First stop band for sound in a laminate of five layers

Longitudinal waves cross an infinite laminate of period 1, obeying −(p u′)′ = λ w u with λ = (2πν)². Its layers have thicknesses d = 0.2, 0.25, 0.2, 0.2 and 0.15, moduli p = 10, 1, 2, 4 and 2, and densities w = 3, 3, 2, 1.5 and 5. Bound the frequencies ν₁ and ν₂ at the edges of the first gap.

Bounds are rounded outwards (lower ones down, upper ones up). Percentages come from the printed numbers, and those after “at least” are rounded down.

The edges are the two lowest antiperiodic eigenvalues λⱼ = 1/xⱼ, and by Hadamard's theorem the period's transfer matrix has (2 + tr T)/4 = Π(1 − λxⱼ). A layer with r = d/p, m = wd and φ² = λrm multiplies (u, pu′) by [[cos φ, r sin φ/φ], [−λm sin φ/φ, cos φ]]. The running product T is a power series with exact rational coefficients, shown here cut short and rounded:

through layer | r | m | T₁₁ | T₁₂ | T₂₁ | T₂₂
1 | 0.02 | 0.6 | 1 − 0.006λ + 0.000006λ² | 0.02 − 0.00004λ | −0.6λ + 0.0012λ² | 1 − 0.006λ + 0.000006λ²
2 | 0.25 | 0.75 | 1 − 0.24975λ + 0.0070208λ² | 0.27 − 0.0112275λ | −1.35λ + 0.0853875λ² | 1 − 0.11475λ + 0.0025321λ²
3 | 0.1 | 0.4 | 1 − 0.40475λ + 0.021521λ² | 0.37 − 0.028769λ | −1.75λ + 0.21495λ² | 1 − 0.24275λ + 0.010105λ²
4 | 0.05 | 0.3 | 1 − 0.49975λ + 0.035533λ² | 0.42 − 0.043807λ | −2.05λ + 0.35025λ² | 1 − 0.36125λ + 0.020843λ²
5 | 0.075 | 0.75 | 1 − 0.681625λ + 0.077430λ² | 0.495 − 0.083416λ | −2.8λ + 0.78975λ² | 1 − 0.704375λ + 0.066943λ²

The full, unrounded product has
(2 + tr T)/4 ≈ 1 − 0.3465 λ + 0.03609340 λ² − 0.001486689 λ³ + 3.262229×10⁻⁵ λ⁴ − 4.436939×10⁻⁷ λ⁵ + …

The xⱼ are the Green's operator's eigenvalues, all positive, and Newton's identities give its traces sₙ = Σ xⱼⁿ:
s₁ = Σr Σm/4 = 0.495×2.8/4 = 0.3465
s₂ ≈ 0.3465 s₁ − 0.03609340 × 2 ≈ 0.04787545
s₃ ≈ 0.3465 s₂ − 0.03609340 s₁ + 0.001486689 × 3 ≈ 0.008542547
s₄ ≈ 0.3465 s₃ − 0.03609340 s₂ + 0.001486689 s₁ − 3.262229×10⁻⁵ × 4 ≈ 0.001616653
s₅ ≈ 0.3465 s₄ − 0.03609340 s₃ + 0.001486689 s₂ − 3.262229×10⁻⁵ s₁ + 4.436939×10⁻⁷ × 5 ≈ 0.0003139314

Since x₁ ≤ s₁, ν₁ ≥ 0.270 (Lyapunov, Krein). The ratio sₙ/sₙ₋₁ bounds x₁ from below, being a weighted mean of the xⱼ. Likewise the roots of (s₃ − xs₂)(s₅ − xs₄) = (s₄ − xs₃)² are Ritz values, and bound x₁ and x₂ from below. From these s₂ to s₅, x² − 0.275674x + 0.0154214 ≈ 0, so x₁ ≥ 0.19765 and x₂ ≥ 0.0780. Each leaves less of s₅ for the other: x₁⁵ + x₂⁵ ≤ s₅, with x₂ ≤ x₁, gives x₁ ≤ 0.19887 and x₂ ≤ 0.105. The exact traces confirm all four. Without rounding, in terms of ν = 1/(2π√x), and ending at other traces, against a true gap of about 0.17511 (uncertified, from the roots of 2 + tr T):

last trace | ν₁ | ν₂ | share of the gap proved
1 | ≥ 0.270 | ≥ 0.382 | none
2 | [0.340, 0.429] | ≥ 0.404 | none
3 | [0.352, 0.377] | ≥ 0.422 | 25.7%
4 | [0.3554, 0.3634] | [0.446, 0.857] | 47.2%
5 | [0.3568, 0.3580] | [0.493, 0.570] | 77.1%
6 | [0.357189, 0.357279] | [0.522, 0.538] | 94.1%
7 | [0.3572161, 0.3572228] | [0.5306, 0.5333] | 99.0%
8 | [0.3572181, 0.3572187] | [0.53203, 0.53247] | 99.8%
9 | [0.3572182, 0.3572184] | [0.532275, 0.532349] | 99.97%

Nine traces take 36 ms and forbid 0.3572184 < ν < 0.532275, a band 39% as wide as its central frequency. By their upper bounds, the two edges supply at least 57% and 25% of s₁, and 91% and 8.3% of s₃. The travel time is Σ√(rm) ≈ 0.110 + 0.433 + 0.200 + 0.122 + 0.237, so Bragg's condition gives ν ≈ 0.454, inside the gap.